Beyond T2 with three-electron density matrices: methylmagnesium chloride (CH₃MgCl) with Mg–C at 4.2 Å, (8e, 7o)

The model geometry is C3v, with these bond lengths in Å: Mg–C 2.08; Mg–Cl 2.21; each C–H 1.10. Angles: C–Mg–Cl 180°, H1–C–Mg 111°. From there Mg–C is set to 4.2 Å, the pieces moving rigidly. H is the Coulomb Hamiltonian of 8 electrons in the 7 natural orbitals of a ¹A′ CASSCF/cc-pVDZ solution, with 15 inner orbitals (12 a′, 3 a″) kept full. This finite model is defined by its integrals in double precision, and its lower bounds say nothing about the continuum.

Orbitals (Cs labels; main atomic weights; outer means beyond the valence shells):
1 (a′): Cl 3s
2 (a″), 3 (a′): Cl 3p
4 (a′): σ(Mg–C); C 2p 46%, Mg 3s 37%
5 (a′): σ*(Mg–C); Mg 3s 41%, C 2p 40%
6 (a″), 7 (a′): outer Cl d

The determinant Φ with occupations |2222000⟩ lies at −698.6381 hartree. E is H's lowest singlet eigenvalue, in millihartree (mEh) from there, and −E will be called the correlation energy. How much of the gap that the two-electron conditions leave do the four three-electron conditions close, and which of them matter?

Energy bounds are rounded outwards (lower ones down, upper ones up). The gaps and percentages that follow come from the printed numbers.

⟨H⟩ is linear in the one- and two-electron density matrices (the moments), so its minimum under conditions that every state obeys is a lower bound, here certified in interval arithmetic. The minimizing moments are called the optimum. With annihilators a, occupations n = a†a and their total N, ⟨B†B⟩ ≥ 0 for any linear combination B of monomials aa (D), a†a† (Q) or a†a (G). For aaa (T1) or a†aa (T2), the three-electron terms cancel in ⟨B†B + BB†⟩ ≥ 0. The moments are spin-invariant, and obey the sum rules ⟨X(N − 8)⟩ = ⟨XS_z⟩ = 0 for X = 1 or a†a.

Full CI (260 ¹A′ functions) gives a state Ψ with the leading weights |2222000⟩ 0.672, |2220200⟩ 0.314, |2112011⟩ 0.0038, |2110211⟩ 0.0018, |2202002⟩ 0.0013, |2022020⟩ 0.0012. Ψ proves E ≤ −126.0172 and is numerically exact, so a lower bound's gap to that is its own slack. With two-electron moments alone:
conditions | E ≥ | gap | gap over −E | seconds
DQG | −127.744 | 1.7268 | 1.4% | 0.3
DQG+T1 | −126.537 | 0.5198 | 0.41% | 0.6
DQG+T1+T2 | −126.0535 | 0.0363 | 0.029% | 3.2

T1 and T2 each ask only that a sum of two squares be positive. With three-electron moments as further unknowns, each square can be held positive alone: ⟨B†B⟩ ≥ 0 for B of type aaa (D3) and a†a†a† (Q3), which add up to T1, and a†aa (E3) and a†a†a (F3), which add up to T2. The sum rules, now also with X = a†a†aa, tie the 56 electron triples to the 28 pairs. The unknowns grow from 365 to 3,903, and the new conditions are matrices of these sizes, by spatial symmetry.
operators | a′ | a″
D3, Q3, spin 1/2 | 60 | 52
D3, Q3, spin 3/2 | 15 | 20
E3, F3, spin 1/2 | 185 | 158
E3, F3, spin 3/2 | 75 | 72

Each line below adds some of them to DQG+T1+T2. An eigenvalue is the least value of a condition's mean square over B with coefficients of norm 1, and the last column has those below −10⁻⁵ of the conditions left out, at the optimum found. That optimum is uncertified. Its three-electron moments do not enter ⟨H⟩ and need not be unique, so one violated inequality can sometimes be mended at no cost, even where the whole condition cannot.
added | E ≥ | gap over −E | share of the DQG+T1+T2 gap closed | seconds | eigenvalues
D3 and Q3 | −126.0518 | 0.027% | 4.7% | 93 | E3 −0.0017, F3 −0.0015
E3 | −126.0278 | 0.0084% | 71% | 79 | Q3 −0.00033, F3 −0.00043
F3 | −126.0222 | 0.0040% | 86% | 78 | D3 −0.00002, E3 −0.00003
E3 and F3 | −126.0179 | 0.00056% | 98% | 99 | –
all four | −126.0178 | 0.00048% | 98% | 92 | –

With D3 and Q3, the optimum violates E3, for example on orbitals 2, 3 [Cl 3p], 5 [σ*(Mg–C)] and 6, 7 [outer Cl d]. Take B₁ = a†₃↓a₇↑a₆↓ and B₂ = a†₅↓a₅↑a₂↓.
rounded mean of | Ψ | optimum
B₁†B₁ = (1−n₃↓)n₆↓n₇↑ = n₆↓n₇↑ − n₃↓n₆↓n₇↑ | 0.0004 | 0.0004
B₂†B₂ = n₂↓n₅↑(1−n₅↓) | 0.0001 | 0.0001
B₁†B₂ = a†₆↓a†₇↑a₃↓a†₅↓a₅↑a₂↓ = a†₅↓a†₆↓a†₇↑a₅↑a₃↓a₂↓ | 0.0000 | −0.0006
In the last column the cross term's size exceeds the Cauchy–Schwarz limit √(0.0004×0.0001) = 0.0002. For B = B₁ + B₂, ⟨B†B⟩ = 0.0004 + 0.0001 − 2×0.0006 = −0.0007, against 0.0005 in Ψ. T2 lets this pass, because the optimum's ⟨BB†⟩ is about 0.99, which makes up for it. Imposing this 2×2 block alone gains next to nothing.

With E3, the optimum violates F3, for example on orbitals 1 [Cl 3s], 3 [Cl 3p], 4 [σ(Mg–C)], 5 [σ*(Mg–C)] and 7 [outer Cl d]. Take B₁ = a†₄↓a†₅↑a₁↓ and B₂ = a†₁↑a†₃↑a₇↑.
rounded mean of | Ψ | optimum
B₁†B₁ = n₁↓(1−n₄↓)(1−n₅↑) = n₁↓ − n₁↓n₄↓ − n₁↓n₅↑ + n₁↓n₄↓n₅↑ | 0.00009 | 0.00008
B₂†B₂ = (1−n₁↑)(1−n₃↑)n₇↑ | 0.00002 | 0.00002
B₁†B₂ = a†₁↓a₅↑a₄↓a†₁↑a†₃↑a₇↑ = −a†₁↑a†₁↓a†₃↑a₇↑a₅↑a₄↓ | 0.00000 | 0.00020
In the last column the cross term's size exceeds the Cauchy–Schwarz limit √(0.00008×0.00002) = 0.00004. For B = B₁ − B₂, ⟨B†B⟩ = 0.00008 + 0.00002 − 2×0.00020 = −0.00030, against 0.00011 in Ψ. T2 lets this pass, because the optimum's ⟨BB†⟩ is about 0.99, which makes up for it. Imposing this 2×2 block alone gains next to nothing.

The optima can be compared with Ψ. In this selection, n with no arrow counts both spins.
rounded mean of | Ψ | all four | DQG+T1+T2 | DQG
n₁ | 1.999 | 1.999 | 1.999 | 1.998
n₂ | 1.988 | 1.988 | 1.988 | 1.986
n₃ | 1.987 | 1.987 | 1.987 | 1.986
n₄ | 1.363 | 1.363 | 1.363 | 1.365
n₅ | 0.638 | 0.638 | 0.638 | 0.638
n₆, n₇ | 0.013 | 0.013 | 0.013 | 0.014
a†₅↑a†₅↓a₄↓a₄↑ | −0.466 | −0.466 | −0.466 | −0.465
a†₇↑a†₇↓a₃↓a₃↑ | −0.044 | −0.044 | −0.044 | −0.044
a†₆↑a†₆↓a₂↓a₂↑ | −0.042 | −0.042 | −0.042 | −0.044

So −126.0178 ≤ E ≤ −126.0172. The three-electron conditions divide the gap by about 0.0363/0.0006 = 61, for 29 times the run time.